H₄³⁺ as a long rectangle, lowest π state: a lower bound from the local energy of a combination of Slater functions

An electron moves around these fixed nuclei, with positions (x, y, z) in bohr:
  1: charge 1 at (8, 4, 0)
  2: charge 1 at (8, −4, 0)
  3: charge 1 at (−8, 4, 0)
  4: charge 1 at (−8, −4, 0)
E is the lowest level that is odd in z. In atomic units, without the constant repulsion between the nuclei, H = −∇²/2 + V, where V is the sum over the nuclei of −(charge)/(distance from the nucleus). The lowest such state is χ = z times a positive function, as it has no nodes beyond those that its symmetry forces. Since ∇²χ = 0, ∇²(χf) = χΔf, where Δf = ∇²f + 2∇χ·∇f/χ.
A variational calculation with many Gaussians gives E ≈ −0.3812 (computed). The task is to prove a lower bound without a basis set.

Terms that are alike share a coefficient, and are written as sums:
  Σ is over all the nuclei
  Σ_K is over the pairs (1, 2) and (3, 4), 8.0 apart
  Σ_L is over the pairs (1, 3) and (2, 4), 16 apart
  Σ_M is over the pairs (1, 4) and (2, 3), 18 apart
Inside a sum, a is the electron's distance from the first nucleus and b from the second. So |∇a| = 1 and Δa = 4/a, and c = ∇a·∇b is the cosine of the angle between the directions to the two nuclei. Also r² = x² + y² + z².

For a positive function P, which may have cusps but no kink across a surface, the local energy of φ = χP is
  W = Hφ/φ = V − ΔP/(2P).
For any state ψ of this symmetry, integration by parts gives ⟨ψ|H − W|ψ⟩ = ∫|∇ψ − ψ∇φ/φ|²/2 ≥ 0, so E ≥ inf W (Barta's inequality). If P is a linear combination of fixed functions, W ≥ a given bound is one linear constraint on the coefficients for each point, so the best bound comes from linear programs, and needs no integrals. Only a few constraints are active. Adding a multiple of f to P changes W at the rate ((V − W)f − Δf/2)/P. The sum of these rates, weighted by the active constraints' Lagrange multipliers, is the rate at which the best bound starts to change, so it gives the coefficient's sign. The exception is an f that outgrows P far away, as a negative coefficient would then make P negative. Limits are for ε → 0⁺. Where W diverges, the constraint is that its leading coefficient is not negative, and the rates are those of that coefficient. The rates use the printed coefficients. Multipliers and optimized values are only computed. The multipliers add up to 1, apart from those where W diverges, and negligible ones are left out. “Proved” means that P > 0 and W ≥ the bound were verified for all configurations by interval arithmetic on boxes, with 1/r as a coordinate far away, and with each pole bounded through its coefficient. Proved bounds are rounded down, and the gaps and their percentages come from the bounds and E as printed.

Far away, W tends to −k²/2 if P falls off as exp(−kr), so the bound can only approach E if k ≤ √(−2E) ≈ 0.873. Start with equal orbitals on all the nuclei, P = Σ(exp(−0.76a)). At a nucleus, W has a pole with coefficient 1.52/P minus the charge. For one nucleus of each kind:
  nucleus 1: P ≈ 1.002, coefficient 0.517
No pole is negative, and E ≥ −0.567 is proved, which leaves a gap of 0.19 to the computed E. W is lowest at (0, 0, 0), 8.9 from nuclei 1, 2, 3 and 4, which is constraint (1).

Each new term comes from a scan of simple ones, with exponents and constants sized from the variational calculation. Every candidate in turn is added, with all the coefficients roughly optimized, and is set aside if that fails or makes them very large. One of the rest is picked by how close its bound comes to the computed E, with a penalty for a long formula. The other candidates shown are sampled afterwards, favouring those that gain, but leaving out any that beat it or nearly tie. Pairs of the candidates shown are tried too, though some may be skipped. A pair is kept only if it looks clearly better than those tried that include the term picked and have no tiny coefficient. The search also tries dropping a term that it added earlier. These tries are reported only when they are adopted.

Round 1. About 70 candidates are tried for a term βf, including these:
  f = Σ_L(ab exp(−0.5a − 0.5b)), Δf = Σ_L((4a/b + 4b/a − 3a − 3b + 2c + 0.5ab − ac − bc + 0.5abc) exp(−0.5a − 0.5b)).
  f = Σ_L(exp(−0.5a − 0.5b)), Δf = Σ_L((−2/a − 2/b + 0.5 + 0.5c) exp(−0.5a − 0.5b)).
  f = Σ_L(b² exp(−0.76a) + a² exp(−0.76b)), Δf = Σ_L((10 − 3.04b²/a + 0.5776b² − 3.04bc) exp(−0.76a) + (10 − 3.04a²/b + 0.5776a² − 3.04ac) exp(−0.76b)). It outgrows P far away, so β ≥ 0.
  f = Σ_L((a − b) exp(−0.76a) + (b − a) exp(−0.76b)), Δf = Σ_L((4/a − 3.04(a − b)/a − 4/b + 1.52(c − 1) + 0.5776(a − b)) exp(−0.76a) + (−4/a + 4/b − 3.04(b − a)/b + 1.52(c − 1) + 0.5776(b − a)) exp(−0.76b)).
  f = Σ_M(exp(−0.76a − 0.38b) + exp(−0.38a − 0.76b)), Δf = Σ_M((−3.04/a − 1.52/b + 0.1444(5 + 4c)) exp(−0.76a − 0.38b) + (−1.52/a − 3.04/b + 0.1444(5 + 4c)) exp(−0.38a − 0.76b)).
  f = exp(−0.76√(20 + r²)), Δf = (0.5776r²/(20 + r²) + 0.76r²/((20 + r²)√(20 + r²)) − 3.8/√(20 + r²)) exp(−0.76√(20 + r²)).
  f = Σ_K(ab exp(−0.38a − 0.38b)), Δf = Σ_K((4a/b + 4b/a − 0.76a(3 + c) − 0.76b(3 + c) + 2c + 0.2888ab(1 + c)) exp(−0.38a − 0.38b)). It outgrows P far away, so β ≥ 0.
With all the coefficients optimized again:
  f | rate at (1) | best β | bound
  Σ_L(ab exp(−0.5a − 0.5b)) | 1.1 | 0.70 | −0.534
  Σ_L(exp(−0.5a − 0.5b)) | 0.014 | 2.6 | −0.534
  Σ_L(b² exp(−0.76a) + a² exp(−0.76b)) | −13 | no gain (meaning under about 1% of what is left to gain)
  Σ_L((a − b) exp(−0.76a) + (b − a) exp(−0.76b)) | 1.2 | 0.048 | −0.514
  Σ_M(exp(−0.76a − 0.38b) + exp(−0.38a − 0.76b)) | 0.010 | 89 | −0.525
  exp(−0.76√(20 + r²)) | 4.1 | 0.0099 | −0.534
  Σ_K(ab exp(−0.38a − 0.38b)) | 5.4 | 0.15 | −0.479
Keep Σ_K(ab exp(−0.38a − 0.38b)), so that P = Σ(exp(−0.76a)) + β Σ_K(ab exp(−0.38a − 0.38b)).
With β = 0.14, E ≥ −0.48 is proved, which leaves a gap of 0.099.

Round 2. About 70 candidates are tried for a term γf, including these:
  f = Σ_K(ab exp(−a − b)), Δf = Σ_K((4a/b + 4b/a − 6a − 6b + 2c + 2ab − 2ac − 2bc + 2abc) exp(−a − b)).
  f = Σ_K(b exp(−0.76a) + a exp(−0.76b)), Δf = Σ_K((4/b − 3.04b/a + 0.5776b − 1.52c) exp(−0.76a) + (4/a − 3.04a/b + 0.5776a − 1.52c) exp(−0.76b)).
  f = Σ_K((a² − b²) exp(−a) + (b² − a²) exp(−b)), Δf = Σ_K((−8a + 4b²/a + a² − b² + 4bc) exp(−a) + (4a²/b − 8b − a² + 4ac + b²) exp(−b)).
  f = Σ_L((a − b)² exp(−0.38a − 0.38b)), Δf = Σ_L((8(a − b)/a − 1.52(a − b)²/a − 8(a − b)/b − 1.52(a − b)²/b + 4(1 − c) + 0.2888(1 + c)(a − b)²) exp(−0.38a − 0.38b)).
  f = Σ_L((a + b) exp(−0.38a − 0.38b)), Δf = Σ_L((4/a − 1.52(a + b)/a + 4/b − 1.52(a + b)/b − 1.52(1 + c) + 0.2888(1 + c)(a + b)) exp(−0.38a − 0.38b)).
With all the coefficients optimized again:
  f | best γ | bound
  Σ_K(ab exp(−a − b)) | 21 | −0.444
  Σ_K(b exp(−0.76a) + a exp(−0.76b)) | −0.061 | −0.442
  Σ_K((a² − b²) exp(−a) + (b² − a²) exp(−b)) | 0.0059 | −0.459
  Σ_L((a − b)² exp(−0.38a − 0.38b)) | no gain
  Σ_L((a + b) exp(−0.38a − 0.38b)) | no gain
Keep Σ_K(b exp(−0.76a) + a exp(−0.76b)), so that P = Σ(exp(−0.76a)) + β Σ_K(ab exp(−0.38a − 0.38b)) + γ Σ_K(b exp(−0.76a) + a exp(−0.76b)).
With γ = −0.06 and β = 0.15, E ≥ −0.443 is proved, which leaves a gap of 0.062.

Round 3. So far k = 0.76. Try other values in P = Σ(exp(−ka)) + β Σ_K(ab exp(−0.5ka − 0.5kb)) + γ Σ_K(b exp(−ka) + a exp(−kb)), optimizing the coefficients for each:
  k = 0.62: −0.437
  k = 0.69: −0.438
  k = 0.75: set aside (meaning that the optimization failed, or made a coefficient far larger)
  k = 0.76: −0.442
  k = 0.82: set aside
  k = 0.87: set aside
Keep k = 0.62, so that P = Σ(exp(−0.62a)) + β Σ_K(ab exp(−0.31a − 0.31b)) + γ Σ_K(b exp(−0.62a) + a exp(−0.62b)).
With γ = −0.065 and β = 0.032, E ≥ −0.438 is proved, which leaves a gap of 0.057.
At the optimum, the active constraints are:
  (1) (6.1, 0, 0), 4.4 from nuclei 1 and 2: multiplier 0.62
  (2) (0, 0, 0), 8.9 from nuclei 1, 2, 3 and 4: multiplier 0.22
  (3) (7, 7.5, 0), 3.6 from nucleus 1: multiplier 0.16

Round 4. About 70 candidates are tried for a term δf, including these:
  f = Σ_K((a + b)² exp(−0.31a − 0.31b)), Δf = Σ_K((8(a + b)/a − 1.24(a + b)²/a + 8(a + b)/b − 1.24(a + b)²/b + 4(1 + c) − 2.48(1 + c)(a + b) + 0.1922(1 + c)(a + b)²) exp(−0.31a − 0.31b)).
  f = Σ(exp(−0.62a)/(5 + a)), Δf = Σ((−2.48/(a(5 + a)) + 0.3844/(5 + a) − 4/(a(5 + a)²) + 1.24/(5 + a)² + 2/(5 + a)³) exp(−0.62a)).
  f = Σ_M(exp(−0.124a − 0.496b) + exp(−0.496a − 0.124b)), Δf = Σ_M((−0.496/a − 1.984/b + 0.015376(17 + 8c)) exp(−0.124a − 0.496b) + (−1.984/a − 0.496/b + 0.015376(17 + 8c)) exp(−0.496a − 0.124b)).
  f = Σ(exp(−0.62a)/(10 + a)), Δf = Σ((−2.48/(a(10 + a)) + 0.3844/(10 + a) − 4/(a(10 + a)²) + 1.24/(10 + a)² + 2/(10 + a)³) exp(−0.62a)).
With all the coefficients optimized again:
  f | rates at (1), (2), (3) | weighted sum | best δ | bound
  Σ_K((a + b)² exp(−0.31a − 0.31b)) | −2.7, 2.4, 2.1 | −0.81 | −0.011 | −0.431
  Σ(exp(−0.62a)/(5 + a)) | −0.0095, −0.0041, 0.026 | −0.0026 | −0.53 | −0.436
  Σ_M(exp(−0.124a − 0.496b) + exp(−0.496a − 0.124b)) | −0.00085, 0.035, 0.035 | 0.013 | 2.1 | −0.430
  Σ(exp(−0.62a)/(10 + a)) | −0.0054, −0.0027, 0.019 | −0.00090 | −1.4 | −0.436
Keep Σ_M(exp(−0.124a − 0.496b) + exp(−0.496a − 0.124b)), so that P = Σ(exp(−0.62a)) + β Σ_K(ab exp(−0.31a − 0.31b)) + γ Σ_K(b exp(−0.62a) + a exp(−0.62b)) + δ Σ_M(exp(−0.124a − 0.496b) + exp(−0.496a − 0.124b)).
With δ = 2, γ = −0.074 and β = 0.02, E ≥ −0.432 is proved, which leaves a gap of 0.051.

Round 5. About 70 candidates are tried for a term ηf, including these:
  f = Σ_M((a² − b²) exp(−a) + (b² − a²) exp(−b)), Δf = Σ_M((−8a + 4b²/a + a² − b² + 4bc) exp(−a) + (4a²/b − 8b − a² + 4ac + b²) exp(−b)).
  f = Σ(a³ exp(−0.62a)), Δf = Σ((18a − 6.2a² + 0.3844a³) exp(−0.62a)). It outgrows P far away, so η ≥ 0.
  f = Σ_L(ab exp(−0.5a − 0.5b)).
  f = Σ_K((a − b)² exp(−0.31a − 0.31b)), Δf = Σ_K((8(a − b)/a − 1.24(a − b)²/a − 8(a − b)/b − 1.24(a − b)²/b + 4(1 − c) + 0.1922(1 + c)(a − b)²) exp(−0.31a − 0.31b)).
  f = Σ_M(ab exp(−0.31a − 0.31b)), Δf = Σ_M((4a/b + 4b/a − 0.62a(3 + c) − 0.62b(3 + c) + 2c + 0.1922ab(1 + c)) exp(−0.31a − 0.31b)).
  f = Σ_M(exp(−0.31a − 0.62b) + exp(−0.62a − 0.31b)), Δf = Σ_M((−1.24/a − 2.48/b + 0.0961(5 + 4c)) exp(−0.31a − 0.62b) + (−2.48/a − 1.24/b + 0.0961(5 + 4c)) exp(−0.62a − 0.31b)).
  f = Σ_K(ab exp(−0.5a − 0.5b)), Δf = Σ_K((4a/b + 4b/a − 3a − 3b + 2c + 0.5ab − ac − bc + 0.5abc) exp(−0.5a − 0.5b)).
With all the coefficients optimized again:
  f | best η | bound
  Σ_M((a² − b²) exp(−a) + (b² − a²) exp(−b)) | 0.00021 | −0.428
  Σ(a³ exp(−0.62a)) | 0.00060 | −0.427
  Σ_L(ab exp(−0.5a − 0.5b)) | −0.29 | −0.429
  Σ_K((a − b)² exp(−0.31a − 0.31b)) | −0.043 | −0.398
  Σ_M(ab exp(−0.31a − 0.31b)) | −0.0081 | −0.429
  Σ_M(exp(−0.31a − 0.62b) + exp(−0.62a − 0.31b)) | no gain
  Σ_K(ab exp(−0.5a − 0.5b)) | 0.26 | −0.407
Keep Σ_K((a − b)² exp(−0.31a − 0.31b)), so that P = Σ(exp(−0.62a)) + β Σ_K(ab exp(−0.31a − 0.31b)) + γ Σ_K(b exp(−0.62a) + a exp(−0.62b)) + δ Σ_M(exp(−0.124a − 0.496b) + exp(−0.496a − 0.124b)) + η Σ_K((a − b)² exp(−0.31a − 0.31b)).
With η = −0.043, δ = 2.3, γ = −0.054 and β = 0.0091, E ≥ −0.3987 is proved, which leaves a gap of 0.018.

Round 6. About 60 candidates are tried for a term ζf, including these:
  f = Σ_L((a − b)² exp(−0.31a − 0.31b)), Δf = Σ_L((8(a − b)/a − 1.24(a − b)²/a − 8(a − b)/b − 1.24(a − b)²/b + 4(1 − c) + 0.1922(1 + c)(a − b)²) exp(−0.31a − 0.31b)).
  f = Σ_L(exp(−0.124a − 0.496b) + exp(−0.496a − 0.124b)), Δf = Σ_L((−0.496/a − 1.984/b + 0.015376(17 + 8c)) exp(−0.124a − 0.496b) + (−1.984/a − 0.496/b + 0.015376(17 + 8c)) exp(−0.496a − 0.124b)).
  f = Σ(a³ exp(−0.62a)). It outgrows P far away, so ζ ≥ 0.
  f = Σ_M(b² exp(−0.62a) + a² exp(−0.62b)), Δf = Σ_M((10 − 2.48b²/a + 0.3844b² − 2.48bc) exp(−0.62a) + (10 − 2.48a²/b + 0.3844a² − 2.48ac) exp(−0.62b)).
  f = Σ_M(exp(−0.62b)/(5 + a) + exp(−0.62a)/(5 + b)), Δf = Σ_M((−2.48/(a(5 + b)) + 0.3844/(5 + b) − 4/(b(5 + b)²) + 1.24c/(5 + b)² + 2/(5 + b)³) exp(−0.62a) + (−2.48/(b(5 + a)) + 0.3844/(5 + a) − 4/(a(5 + a)²) + 1.24c/(5 + a)² + 2/(5 + a)³) exp(−0.62b)).
  f = Σ_M(exp(−0.31a − 0.31b)/(a + b)), Δf = Σ_M((−1.24/(a(a + b)) − 1.24/(b(a + b)) + 0.1922(1 + c)/(a + b) − 4/(a(a + b)²) − 4/(b(a + b)²) + 1.24(1 + c)/(a + b)² + 4(1 + c)/(a + b)³) exp(−0.31a − 0.31b)).
  f = Σ_M((a − b)² exp(−0.31a − 0.31b)), Δf = Σ_M((8(a − b)/a − 1.24(a − b)²/a − 8(a − b)/b − 1.24(a − b)²/b + 4(1 − c) + 0.1922(1 + c)(a − b)²) exp(−0.31a − 0.31b)).
With all the coefficients optimized again:
  f | best ζ | bound
  Σ_L((a − b)² exp(−0.31a − 0.31b)) | −0.0030 | −0.3982
  Σ_L(exp(−0.124a − 0.496b) + exp(−0.496a − 0.124b)) | −0.28 | −0.3979
  Σ(a³ exp(−0.62a)) | 0.00012 | −0.3960
  Σ_M(b² exp(−0.62a) + a² exp(−0.62b)) | 0.0010 | −0.3929
  Σ_M(exp(−0.62b)/(5 + a) + exp(−0.62a)/(5 + b)) | −1.9 | −0.3980
  Σ_M(exp(−0.31a − 0.31b)/(a + b)) | 4.1 | −0.3980
  Σ_M((a − b)² exp(−0.31a − 0.31b)) | −0.0028 | −0.3983
Keep Σ_M(b² exp(−0.62a) + a² exp(−0.62b)), so that P = Σ(exp(−0.62a)) + β Σ_K(ab exp(−0.31a − 0.31b)) + γ Σ_K(b exp(−0.62a) + a exp(−0.62b)) + δ Σ_M(exp(−0.124a − 0.496b) + exp(−0.496a − 0.124b)) + η Σ_K((a − b)² exp(−0.31a − 0.31b)) + ζ Σ_M(b² exp(−0.62a) + a² exp(−0.62b)).
With ζ = 0.001, η = −0.06, δ = 4.5, γ = −0.0877 and β = −0.001, E ≥ −0.3931 is proved, which leaves a gap of 0.012.

So far, P = Σ(exp(−0.62a)) − 0.001 Σ_K(ab exp(−0.31a − 0.31b)) − 0.0877 Σ_K(b exp(−0.62a) + a exp(−0.62b)) + 4.5 Σ_M(exp(−0.124a − 0.496b) + exp(−0.496a − 0.124b)) − 0.06 Σ_K((a − b)² exp(−0.31a − 0.31b)) + 0.001 Σ_M(b² exp(−0.62a) + a² exp(−0.62b))
gives E ≥ −0.3931. The gap is 3.1% of the binding energy, −E.

The search went further. Those steps are left out, as each gained little or was not proved, but they did lead to a better bound. The best one proved is E ≥ −0.3921, which leaves a gap of 0.011, and comes from
  P = Σ(exp(−0.62a)) − 0.084 Σ_K(b exp(−0.62a) + a exp(−0.62b)) + 4.3 Σ_M(exp(−0.124a − 0.496b) + exp(−0.496a − 0.124b)) − 0.061 Σ_K((a − b)² exp(−0.31a − 0.31b)) + 0.0009 Σ_M(b² exp(−0.62a) + a² exp(−0.62b)) − 0.12 Σ(a exp(−2a)).